Ground state of a quantum graph with three independent loops and two Dirichlet ends

The wires are AB, AC, AD, BC, BE, CD, DE, BO, EO of length 1. On each, the Hamiltonian is −d²/dx². At an end marked O, ψ = 0. At the vertices A to E, ψ is continuous and its outgoing slopes add up to zero. Bound the lowest level λ₁.

Bounds are rounded outwards (lower ones down, upper ones up), and the tabulated energies are rounded up. Gaps come from the printed bounds.

The total length is 9, and every point has two routes to O that share no wire, so rearrangement onto an interval gives λ₁ ≥ π²/81 ≥ 0.121.

The torsion function w solves −w″ = 1. Its vertex values, named after the vertices, obey Σ(own − neighbour's)/ℓ = Σℓ/2, summed over a vertex's wires, of lengths ℓ:

6A − 2B − 2C − 2D = 3
−A + 4B − C − E = 2
−2A − 2B + 6C − 2D = 3
−2A − 2C + 6D − 2E = 3
−2B − 2D + 6E = 3

So (A, B, C, D, E) = (45, 34, 45, 44, 30)/8.

wire | ℓ | w, with x from the first end | maximum | ∫w | ∫w²
AB | 1 | 45/8 − 7x/8 − x²/2 | 45/8 at A | 241/48 | 25.37
AC | 1 | 45/8 + x/2 − x²/2 | 23/4 at x = 1/2 | 137/24 | 32.59
AD | 1 | 45/8 + 3x/8 − x²/2 | 5.695 at x = 3/8 | 271/48 | 31.88
BC | 1 | 17/4 + 15x/8 − x²/2 | 45/8 at C | 241/48 | 25.37
BE | 1 | 17/4 − x²/2 | 17/4 at B | 49/12 | 16.70
CD | 1 | 45/8 + 3x/8 − x²/2 | 5.695 at x = 3/8 | 271/48 | 31.88
DE | 1 | 11/2 − 5x/4 − x²/2 | 11/2 at D | 113/24 | 22.43
BO | 1 | 17/4 − 15x/4 − x²/2 | 17/4 at B | 53/24 | 6.38
EO | 1 | 15/4 − 13x/4 − x²/2 | 15/4 at E | 47/24 | 5.01

For a positive function, the least value of −w″/w is a lower bound (Barta), so λ₁ ≥ 1/max w ≥ 0.1739. As a trial state, w gives λ₁ ≤ ∫w/∫w² ≈ 40.00/197.6, at most 0.2025.

A bound on λ₂ comes from the trace of the Green function. Between vertices it is the inverse R of the conductance matrix, and 32R has the lower triangle

A: 33
B: 18 20
C: 25 18 33
D: 24 16 24 32
E: 14 12 14 16 20

Setting ψ = 0 at all vertices lowers no level, and reduces Σ1/λₙ by T = Σℓ(Rᵤᵤ + Rᵤᵥ + Rᵥᵥ)/3 = (71 + 91 + 89 + 71 + 52 + 89 + 68 + 20 + 20)/96 = 571/96. It leaves the lowest levels π² and π². So 1/λ₁ ≤ T + 1/π², or λ₁ ≥ 0.1653, and 1/λ₂ ≤ T + 2/π² − 1/0.2025, or λ₂ ≥ 0.824.

With more digits, the energy of w is 40.000/197.59 ≈ 0.20244, and its variance is 9/197.59 − 0.20244² ≈ 0.00457. Temple's bound is 0.20244 − 0.00457/(0.824 − 0.20244), so λ₁ ≥ 0.1950, above Barta's 0.1739. Each further step solves −v″ = w and replaces w by v. The table gives its energy and variance, and Temple's bound both with λ₂ ≥ 0.824 and with λ₂ ≥ 2.14, which an exact count of levels proves.

step | upper | variance | lower, with 0.824 | with 2.14 | smaller gap/upper | time so far
1 | 0.20244 | 0.00457 | 0.1950 | 0.2000 | 1.2% | <1 ms
2 | 0.2014684 | 1.4×10⁻⁵ | 0.2014459 | 0.2014611 | 0.0036% | 1 ms
3 | 0.2014617108 | 1.102×10⁻⁷ | 0.201461533 | 0.201461653 | 2.9×10⁻⁵% | 2 ms